From DQ towards DQG, one inequality at a time: the 1-cyanovinyl radical (H₂CCCN) with C1–C2 at 1.6 Å, (5e, 5o)

The model geometry is planar C2v, with these bond lengths in Å: C1–C2 1.31; C2–C3 1.34; C3–N 1.18; C1–H1, C1–H2 1.09. Angles: C1–C2–C3 180°, C2–C3–N 180°, H1–C1–C2 122°. From there C1–C2 is set to 1.6 Å, the pieces moving rigidly. H is the Coulomb Hamiltonian of 5 electrons in the 5 natural orbitals of a ²B₂ CASSCF/def2-SVP solution, with 11 inner orbitals (8 a₁, 1 b₁, 2 b₂) kept full. This finite model is defined by its integrals in double precision, and its lower bounds say nothing about the continuum.

Orbitals (C2v labels; main atomic weights):
1 (a₁): σ(C1–C2); C1 2p 36%, C2 2p 28%, C2 2s 26%
2 (b₁): π(C1–C2); C1 2p 48%, C2 2p 47%
3 (b₂): on C2; C2 2p 81%, N 2p 15%
4 (b₁): π*(C1–C2); C1 2p 52%, C2 2p 43%
5 (a₁): σ*(C1–C2); C1 2p 32%, C2 2s 32%, C1 2s 19%

The determinant Φ with occupations |22100⟩ and unpaired spins up lies at −168.8921 hartree. E is H's lowest doublet eigenvalue, in millihartree (mEh) from there, and −E will be called the correlation energy. Starting from the DQ lower bound, how much does each short violated inequality of type G buy?

Energy bounds are rounded outwards (lower ones down, upper ones up). The gaps and percentages that follow come from the printed numbers.

⟨H⟩ is linear in the one- and two-electron density matrices (the moments), so its minimum under conditions that every state obeys is a lower bound, here certified in interval arithmetic. The minimizing moments are called the optimum. With annihilators a, occupations n = a†a and their total N, ⟨B†B⟩ ≥ 0 for any linear combination B of monomials aa (D), a†a† (Q) or a†a (G). With S_z = S = 1/2, the sum rules are ⟨X(N↑ − 3)⟩ = ⟨X(N↓ − 2)⟩ = ⟨XS₊⟩ = 0 for X = 1 or a†a.

Full CI (19 ²B₂ functions) gives a state Ψ with the leading weights |22100⟩ 0.868, |20120⟩ 0.071, |21110⟩ 0.026, |11111⟩ 0.018, |02102⟩ 0.0072, |12101⟩ 0.0052 and occupations 1.957, 1.807, 1.000, 0.192, 0.044. Ψ proves E ≤ −89.30 and is numerically exact, so a lower bound's gap to that is its own slack. DQ gives E ≥ −244.3, a gap of 174% of the correlation energy, and DQG gives E ≥ −93.50 (4.7%, in 0.1 s). Each step below finds a few monomials that expose a violation in the last optimum, imposes the condition on all their combinations (a small block of its matrix), and minimizes again. Progress is given as a share of the way from DQ to DQG. Moments are uncertified, and those of the DQ optimum include the occupations 1.799, 1.762, 1.000, 0.238, 0.201.

Step 1. The optimum violates G on orbitals 1 [σ(C1–C2)], 2 [π(C1–C2)], 4 [π*(C1–C2)] and 5 [σ*(C1–C2)]. Take B₁ = a†₄↓a₂↓, B₂ = a†₁↑a₅↑ and B₃ = a†₂↑a₄↑.
rounded mean of | Ψ | DQ
B₁†B₁ = n₂↓(1−n₄↓) = n₂↓ − n₂↓n₄↓ | 0.892 | 0.851
B₂†B₂ = (1−n₁↑)n₅↑ = n₅↑ − n₁↑n₅↑ | 0.017 | 0.092
B₃†B₃ = (1−n₂↑)n₄↑ = n₄↑ − n₂↑n₄↑ | 0.085 | 0.089
B₁†B₂ = a†₂↓a₄↓a†₁↑a₅↑ = −a†₁↑a†₂↓a₅↑a₄↓ | −0.075 | −0.309
B₁†B₃ = a†₂↓a₄↓a†₂↑a₄↑ = a†₂↑a†₂↓a₄↓a₄↑ | −0.254 | −0.325
B₂†B₃ = a†₅↑a₁↑a†₂↑a₄↑ = −a†₂↑a†₅↑a₄↑a₁↑ | 0.029 | 0.002
For B = B₁ + B₂ + B₃, the last column gives ⟨B†B⟩ = 0.851 + 0.092 + 0.089 − 2×0.309 − 2×0.325 + 2×0.002 = −0.232, against 0.394 in Ψ. Then E ≥ −227.9, up by 16.4, and 11% of the way.

Step 2. The optimum violates G on orbitals 1 [σ(C1–C2)], 2 [π(C1–C2)], 4 [π*(C1–C2)] and 5 [σ*(C1–C2)]. Take B₁ = a†₄↑a₂↑, B₂ = a†₂↓a₄↓ and B₃ = a†₁↑a₅↑.
rounded mean of | Ψ | after step 1
B₁†B₁ = n₂↑(1−n₄↑) = n₂↑ − n₂↑n₄↑ | 0.892 | 0.864
B₂†B₂ = (1−n₂↓)n₄↓ = n₄↓ − n₂↓n₄↓ | 0.085 | 0.121
B₃†B₃ = (1−n₁↑)n₅↑ = n₅↑ − n₁↑n₅↑ | 0.017 | 0.101
B₁†B₂ = a†₂↑a₄↑a†₂↓a₄↓ = a†₂↑a†₂↓a₄↓a₄↑ | −0.254 | −0.254
B₁†B₃ = a†₂↑a₄↑a†₁↑a₅↑ = −a†₁↑a†₂↑a₅↑a₄↑ | −0.024 | −0.287
B₂†B₃ = a†₄↓a₂↓a†₁↑a₅↑ = −a†₁↑a†₄↓a₅↑a₂↓ | 0.007 | −0.080
For B = B₁ + 2B₂ + 2B₃, the last column gives ⟨B†B⟩ = 0.864 + 4×0.121 + 4×0.101 − 4×0.254 − 4×0.287 − 8×0.080 = −1.052, against 0.244 in Ψ. Then E ≥ −217.3, up by 10.6, and 18% of the way.

Step 3. The optimum violates G on orbitals 2 [π(C1–C2)], 3 [on C2] and 4 [π*(C1–C2)]. Take B₁ = a†₃↑a₄↓ and B₂ = a†₃↑a₂↓.
rounded mean of | Ψ | after step 2
B₁†B₁ = (1−n₃↑)n₄↓ = n₄↓ − n₃↑n₄↓ | 0.000 | −0.007
B₂†B₂ = n₂↓(1−n₃↑) = n₂↓ − n₂↓n₃↑ | 0.003 | −0.009
B₁†B₂ = (1 − n₃↑)a†₄↓a₂↓ | 0.000 | 0.048
The last column's −0.009 for B₂ is already impossible, and the cross term makes it worse. For B = B₁ − B₂, ⟨B†B⟩ = −0.007 − 0.009 − 2×0.048 = −0.112, against 0.003 in Ψ. Then E ≥ −215.3, up by 2.0, and 19% of the way.

Step 4. The optimum violates G on orbitals 1 [σ(C1–C2)], 2 [π(C1–C2)], 4 [π*(C1–C2)] and 5 [σ*(C1–C2)]. Take B₁ = a†₄↑a₂↑, B₂ = a†₄↓a₂↓ and B₃ = a†₁↓a₅↓.
rounded mean of | Ψ | after step 3
B₁†B₁ = n₂↑(1−n₄↑) = n₂↑ − n₂↑n₄↑ | 0.892 | 0.837
B₂†B₂ = n₂↓(1−n₄↓) = n₂↓ − n₂↓n₄↓ | 0.892 | 0.826
B₃†B₃ = (1−n₁↓)n₅↓ = n₅↓ − n₁↓n₅↓ | 0.017 | 0.090
B₁†B₂ = a†₂↑a₄↑a†₄↓a₂↓ = −a†₂↑a†₄↓a₄↑a₂↓ | 0.000 | −0.030
B₁†B₃ = a†₂↑a₄↑a†₁↓a₅↓ = −a†₁↓a†₂↑a₅↓a₄↑ | −0.076 | −0.300
B₂†B₃ = a†₂↓a₄↓a†₁↓a₅↓ = −a†₁↓a†₂↓a₅↓a₄↓ | −0.026 | −0.251
For B = B₁ + B₂ + 3B₃, the last column gives ⟨B†B⟩ = 0.837 + 0.826 + 9×0.090 − 2×0.030 − 6×0.300 − 6×0.251 = −0.893, against 1.325 in Ψ. Then E ≥ −206.1, up by 9.2, and 25% of the way.

Step 5. The optimum violates G on orbitals 1 [σ(C1–C2)], 3 [on C2] and 5 [σ*(C1–C2)]. Take B₁ = a†₃↑a₁↓ and B₂ = a†₃↑a₅↓.
rounded mean of | Ψ | after step 4
B₁†B₁ = n₁↓(1−n₃↑) = n₁↓ − n₁↓n₃↑ | 0.017 | 0.056
B₂†B₂ = (1−n₃↑)n₅↓ = n₅↓ − n₃↑n₅↓ | 0.000 | −0.015
B₁†B₂ = (1 − n₃↑)a†₁↓a₅↓ | 0.000 | 0.062
The last column's −0.015 for B₂ is already impossible, and the cross term makes it worse. For B = B₁ − B₂, ⟨B†B⟩ = 0.056 − 0.015 − 2×0.062 = −0.083, against 0.017 in Ψ. Then E ≥ −205.5, up by 0.6, and 26% of the way.

Step 6. The optimum violates G on orbitals 2 [π(C1–C2)], 3 [on C2] and 4 [π*(C1–C2)]. Take B₁ = a†₂↑a₃↓ and B₂ = a†₄↑a₃↓.
rounded mean of | Ψ | after step 5
B₁†B₁ = (1−n₂↑)n₃↓ = n₃↓ − n₂↑n₃↓ | 0.000 | 0.028
B₂†B₂ = n₃↓(1−n₄↑) = n₃↓ − n₃↓n₄↑ | 0.003 | 0.015
B₁†B₂ = −n₃↓a†₄↑a₂↑ | 0.000 | 0.066
In the last column the cross term's size exceeds the Cauchy–Schwarz limit √(0.028×0.015) = 0.020. For B = B₁ − B₂, ⟨B†B⟩ = 0.028 + 0.015 − 2×0.066 = −0.089, against 0.003 in Ψ. Then E ≥ −204.4, up by 1.1, and 26% of the way.

Step 7. The optimum violates G on orbitals 1 [σ(C1–C2)], 3 [on C2] and 5 [σ*(C1–C2)]. Take B₁ = a†₅↑a₃↓ and B₂ = a†₁↑a₃↓.
rounded mean of | Ψ | after step 6
B₁†B₁ = n₃↓(1−n₅↑) = n₃↓ − n₃↓n₅↑ | 0.017 | 0.087
B₂†B₂ = (1−n₁↑)n₃↓ = n₃↓ − n₁↑n₃↓ | 0.000 | −0.011
B₁†B₂ = −n₃↓a†₁↑a₅↑ | 0.000 | 0.063
The last column's −0.011 for B₂ is already impossible, and the cross term makes it worse. For B = B₁ − 2B₂, ⟨B†B⟩ = 0.087 − 4×0.011 − 4×0.063 = −0.209, against 0.017 in Ψ. Then E ≥ −203.3, up by 1.1, and 27% of the way.

Step 8. The optimum violates G on orbitals 1 [σ(C1–C2)], 2 [π(C1–C2)], 4 [π*(C1–C2)] and 5 [σ*(C1–C2)]. Take B₁ = a†₅↑a₁↑, B₂ = a†₂↑a₄↑ and B₃ = a†₁↓a₅↓.
rounded mean of | Ψ | after step 7
B₁†B₁ = n₁↑(1−n₅↑) = n₁↑ − n₁↑n₅↑ | 0.974 | 0.899
B₂†B₂ = (1−n₂↑)n₄↑ = n₄↑ − n₂↑n₄↑ | 0.085 | 0.098
B₃†B₃ = (1−n₁↓)n₅↓ = n₅↓ − n₁↓n₅↓ | 0.017 | 0.094
B₁†B₂ = a†₁↑a₅↑a†₂↑a₄↑ = −a†₁↑a†₂↑a₅↑a₄↑ | −0.024 | −0.207
B₁†B₃ = a†₁↑a₅↑a†₁↓a₅↓ = a†₁↑a†₁↓a₅↓a₅↑ | −0.093 | −0.266
B₂†B₃ = a†₄↑a₂↑a†₁↓a₅↓ = −a†₁↓a†₄↑a₅↓a₂↑ | 0.007 | −0.028
For B = B₁ + 2B₂ + 2B₃, the last column gives ⟨B†B⟩ = 0.899 + 4×0.098 + 4×0.094 − 4×0.207 − 4×0.266 − 8×0.028 = −0.449, against 0.970 in Ψ. Then E ≥ −199.0, up by 4.3, and 30% of the way.

Step 9. The optimum violates G on orbitals 2 [π(C1–C2)], 4 [π*(C1–C2)] and 5 [σ*(C1–C2)]. Take B₁ = a†₂↑a₅↓ and B₂ = a†₄↑a₅↓.
rounded mean of | Ψ | after step 8
B₁†B₁ = (1−n₂↑)n₅↓ = n₅↓ − n₂↑n₅↓ | 0.008 | 0.043
B₂†B₂ = (1−n₄↑)n₅↓ = n₅↓ − n₄↑n₅↓ | 0.010 | 0.009
B₁†B₂ = −n₅↓a†₄↑a₂↑ | −0.003 | −0.042
In the last column the cross term's size exceeds the Cauchy–Schwarz limit √(0.043×0.009) = 0.020. For B = B₁ + B₂, ⟨B†B⟩ = 0.043 + 0.009 − 2×0.042 = −0.032, against 0.012 in Ψ. Then E ≥ −198.7, up by 0.3, and 30% of the way.

Step 10. The optimum violates G on orbitals 2 [π(C1–C2)] and 4 [π*(C1–C2)]. Take B₁ = a†₄↑a₄↓ and B₂ = a†₂↑a₂↓.
rounded mean of | Ψ | after step 9
B₁†B₁ = (1−n₄↑)n₄↓ = n₄↓ − n₄↑n₄↓ | 0.014 | 0.025
B₂†B₂ = (1−n₂↑)n₂↓ = n₂↓ − n₂↑n₂↓ | 0.013 | 0.018
B₁†B₂ = a†₄↓a₄↑a†₂↑a₂↓ = a†₂↑a†₄↓a₄↑a₂↓ | 0.000 | 0.042
In the last column the cross term's size exceeds the Cauchy–Schwarz limit √(0.025×0.018) = 0.021. For B = B₁ − B₂, ⟨B†B⟩ = 0.025 + 0.018 − 2×0.042 = −0.041, against 0.027 in Ψ. Then E ≥ −197.7, up by 1.0, and 31% of the way.

Some later steps, taken in the same way:
step | type | the block's lowest eigenvalue | E ≥ | of the way | gap over −E
15 | G | −0.017 | −194.5 | 33% | 118%
20 | G | −0.017 | −192.2 | 35% | 115%
30 | G | −0.010 | −188.8 | 37% | 111%
40 | G | −0.0037 | −186.6 | 38% | 109%

At step 10, withdrawing the block of step 1, 2, 3, 4, 5, 6, 7, 8, 9 or 10 would cost 10.1, 9.6, 2.7, 11.0, 2.7, 2.7, 1.6, 5.1, 0.8 or 1.0 mEh. After step 40, the whole matrix still has an eigenvalue of −0.33 in G.